Four spin-polarized electrons on Haldane's sphere at 2l = 14 with Coulomb repulsion

N = 4 spin-polarized electrons share the 15 orbitals of one Landau level on a sphere, a finite shell with l = 7. That is one flux quantum below the value 2l = 5 N − 5 of Laughlin's ν = 1/5 state. With n_m the number of pairs of angular momentum 2l − m (m odd), and Haldane's pseudopotentials V_m as coefficients,
H = 0.4806 n₁ + 0.3116 n₃ + 0.2553 n₅ + 0.2269 n₇ + 0.2106 n₉ + 0.2011 n₁₁ + 0.1964 n₁₃.
These are the rounded values for 1/r (in units of e²/εℓ) in the n = 0 Landau level, with r the chord in magnetic lengths ℓ and radius √7. There is no neutralizing background. Bound the ground-state energy E.

Bounds are rounded outwards (lower ones down, upper ones up), and the certificate's constant down. Gaps come from the printed numbers.

The 7 numbers n_m ≥ 0 sum to 6. Spread evenly over the pair states they give 1.869, the mean energy of all 1,365 states. The occupations 100000001110000 of the L_z orbitals give E ≤ 1.604. An unrestricted determinant (70 ms) gives E ≤ 1.523. The best vector in 69 occupation states (20 ms) gives E ≤ 1.478. Gaps to the best upper bound are given as shares of the 0.391 gained below that mean.

Minimizing ⟨H⟩ over mean n_m, under conditions that every state obeys, bounds E from below. The rank-k density multipole has the square G_k = 4 + 2 Σ R_k(m) n_m ≥ 0, where the 6j symbol in R_k(m) = 15(−1)^m{7 7 14−m; 7 7 k} makes it a polynomial in x = (14 − m)(15 − m)/112 − 1: R₁ = x, R₂ = (336 x² + 3 x − 112)/221.
With G₁ alone, the minimum 1.454 has n₅ = 56/17 and n₇ = 46/17, where R₁ ≈ −0.196, −0.500 and G₁ = 0. Dually, with rounded multipliers, every V_m ≥ 0.2736 + 0.0936 R₁, and Σ R_k n_m ≥ −2, so E ≥ 6·0.2736 − 2·0.0936 ≥ 1.454.
Each row gives the bound, and the multipole that its minimum violates most, both from unrounded n_m.
conditions | E ≥ | gap | worst multipole | time
G_k, k ≤ 1 | 1.454 | 6.1% | all ≥ 0 | <1 ms
Onsager's choice, subtracting the potential's own multipole expansion, gives 0.407 (gap 274%).

A rounded certificate for the full linear program subtracts
0.047 G₁
from H, leaving the constant −0.1880 and pair energies ≥ 0.2737. So E ≥ 6·0.2737 − 0.1880 ≥ 1.454. The best trial state's excess of 0.024 over that sits, by unrounded values, in n₃ (53%), G₁ (22%), n₉ (14%) and n₁₁ (7%), with the other 4% in smaller terms.

For cubic O, O†O + OO† has no three-body part, so it constrains the n_m too. Its positivity for O = a†a†a† (T1: 17 blocks up to 3×3, 20 ms) leaves the bound as it is. Adding O = a†a†a (T2: 21 blocks up to 7×7, 70 ms) gives 1.462 (gap 4.1%). In all, 1.462 ≤ E ≤ 1.478, with the lower bound from the run with T2, whose own certificate isn't printed.

The mean n_m at each optimum, and the structure factor from all the unrounded n_m (uncertified):
m | x | spread evenly | linear program | + T1, T2 | best trial
1 | 0.63 | 1.54 | 0 | 0.00 | 0.0005
3 | 0.18 | 1.31 | 0 | 0.07 | 0.57
5 | −0.20 | 1.09 | 3.29 | 3.95 | 2.86
7 | −0.50 | 0.86 | 2.71 | 1.10 | 1.84
9 | −0.73 | 0.63 | 0 | 0.62 | 0.56
11 | −0.89 | 0.40 | 0 | 0.26 | 0.14
13 | −0.98 | 0.17 | 0 | 0.00 | 0.04
G_k/4 for k = 1, …, 12, linear program: 0, 0.08, 2.05, 1.09, 0.33, 1.15, 1.26, 1.03, 1.07, 0.64, 0.19, 0.37.
+ T1, T2: 0.00, 0.20, 1.75, 1.30, 0.52, 0.69, 1.45, 1.36, 0.73, 0.35, 0.41, 0.62.
Best trial: 0.03, 0.25, 1.71, 1.12, 0.67, 0.99, 1.16, 1.07, 0.86, 0.60, 0.44, 0.50.

Adding ⟨H⟩ ≤ 1.478 and extremizing each quantity proves that every ground state has ⟨n₁⟩ ≤ 0.14, ⟨n₃⟩ ≤ 1.01, 4.88 ≤ ⟨G₃⟩ ≤ 7.63 and G₁ ≤ 0.223. As L(L + 1) = 56 G₁, its angular momentum is L ≤ 3, out of a possible 22.